Ground-state bootstrap of three coupled Kerr oscillators with two-photon driving

Bosonic modes a, b and c have, with no cut-off on the number of quanta,
  H = a†²a² − 3a†a + 0.5(a†² + a²) + b†²b² − 3b†b + 0.5(b†² + b²) + c†²c² − 3c†c + 0.5(c†² + c²) − 0.5(a†b + b†a) − 0.5(b†c + c†b).
Bound its lowest eigenvalue E₀ on both sides.

Bounds, including derived ones, are rounded outwards (lower ones down, upper ones up). Widths and growth factors come from the printed numbers.

Means are taken in a ground state, averaged over (a, b, c) → (−a, −b, −c), (a, c) → (c, a) and complex conjugation, so they are real. The equations of motion are
  [a, H] = 2a†a² + a† − 3a − 0.5b
  [b, H] = 2b†b² − 0.5a + b† − 3b − 0.5c
  [c, H] = 2c†c² − 0.5b + c† − 3c
Stationarity, ⟨[O, H]⟩ = 0, gives
  O = a²: 4⟨a†a³⟩ − 4⟨a²⟩ + 2⟨a†a⟩ − ⟨ab⟩ + 1 = 0
  O = a†b: −2⟨a†b†a²⟩ + 2⟨b†²ab⟩ − 0.5⟨a†a⟩ − 0.5⟨c†a⟩ + 0.5⟨b†b⟩ = 0
  O = ab: 2⟨a†a²b⟩ + 2⟨b†ab²⟩ − 0.5⟨a²⟩ − 6⟨ab⟩ + 2⟨b†a⟩ − 0.5⟨ac⟩ − 0.5⟨b²⟩ = 0
  O = b²: 4⟨b†b³⟩ − ⟨ab⟩ − 4⟨b²⟩ + 2⟨b†b⟩ − ⟨bc⟩ + 1 = 0
  O = c²: 4⟨c†c³⟩ − ⟨bc⟩ − 4⟨c²⟩ + 2⟨c†c⟩ + 1 = 0
No operator lowers the ground energy, so ⟨O†[H, O]⟩ ≥ 0:
  O = a: −2⟨a†²a²⟩ − ⟨a²⟩ + 3⟨a†a⟩ + 0.5⟨b†a⟩ ≥ 0
  O = a†: 2⟨a†²a²⟩ + ⟨a²⟩ + ⟨a†a⟩ − 0.5⟨b†a⟩ − 3 ≥ 0
  O = b: −2⟨b†²b²⟩ + 0.5⟨b†a⟩ − ⟨b²⟩ + 3⟨b†b⟩ + 0.5⟨c†b⟩ ≥ 0
  O = b†: 2⟨b†²b²⟩ − 0.5⟨b†a⟩ + ⟨b²⟩ + ⟨b†b⟩ − 0.5⟨c†b⟩ − 3 ≥ 0
  O = a†a: −2⟨a²⟩ + 0.5⟨b†a⟩ ≥ 0
  O = a†b: 2⟨a†²b†a²b⟩ − 2⟨a†b†²ab²⟩ + 0.5⟨a†b†a²⟩ + ⟨b†a²b⟩ − ⟨a†ab²⟩ + 4⟨a†b†ab⟩ + 0.5⟨a†c†ab⟩ − 0.5⟨b†²ab⟩ − 2⟨b†²b²⟩ + 0.5⟨b†a⟩ − ⟨b²⟩ + 0.5⟨c†b⟩ ≥ 0

By themselves, squares O†O with O above degree 2 add nothing, since their leading terms can't cancel. They count in the rows that impose both ⟨O†O⟩ ≥ 0 and ⟨O†[H, O]⟩ ≥ 0. The table has the least and greatest ⟨H⟩ that the constraints allow, for all O up to a degree, from exactly checked semidefinite duals. The width between them is relative to 2.16, the best upper bound's gain over the best coherent state, whose energy is about −16.369.

constraints | free moments | lower | upper | width | seconds
squares only | 46 | −18.75 | none | — | 0.1
both, degree 2 | 81 | −18.71 | −4.36 | 6.6 | 0.4
both, degree 3 | 272 | −18.561 | −12.32 | 2.9 | 17

A trial state with 18 oscillator states a mode gives E₀ ≤ −18.527. With constraints left out at degree 3, each bound's distance from the opposite end of the best interval, [−18.561, −18.527], grows by the factor in brackets:

restriction | lower | upper
O above degree 2 only annihilates | −18.68 (×4.5) | −4.38 (×2.3)
O above degree 2 has at most one creation operator | −18.64 (×3.3) | −5.20 (×2.1)
no O above degree 2 mixes modes | −18.67 (×4.2) | −10.76 (×1.2)
⟨O†[H, O]⟩ ≥ 0 only to degree 2, stationarity kept | −18.598 (×2.1) | −5.54 (×2.1)
⟨O†O⟩ only to degree 2 | −18.65 (×3.6) | −11.58 (×1.1)

With ⟨H⟩ at most the trial state's energy, the constraints bound other means, beside uncertified values.

mean of | certified at degree 3 | an optimum with squares only
a†a | [2.501, 2.545] | 2.54
b†b | [2.706, 2.751] | 2.74
a†²a² | [4.79, 5.00] | 4.87
a†² + a² | [−3.92, −3.79] | −3.91
a†b + b†a | [4.81, 4.98] | 4.85
a†b† + ab | [−4.79, −4.59] | −4.65
a†b†ab | [6.68, 6.88] | 6.83

The best coherent state, rounded to a = 1.5i, b = 1.6i and c = 1.5i, gives E₀ ≤ −16.361. The ratio ⟨a†²a²⟩/⟨a†a⟩² is in [0.739, 0.800], so the number distribution is narrower than Poisson's.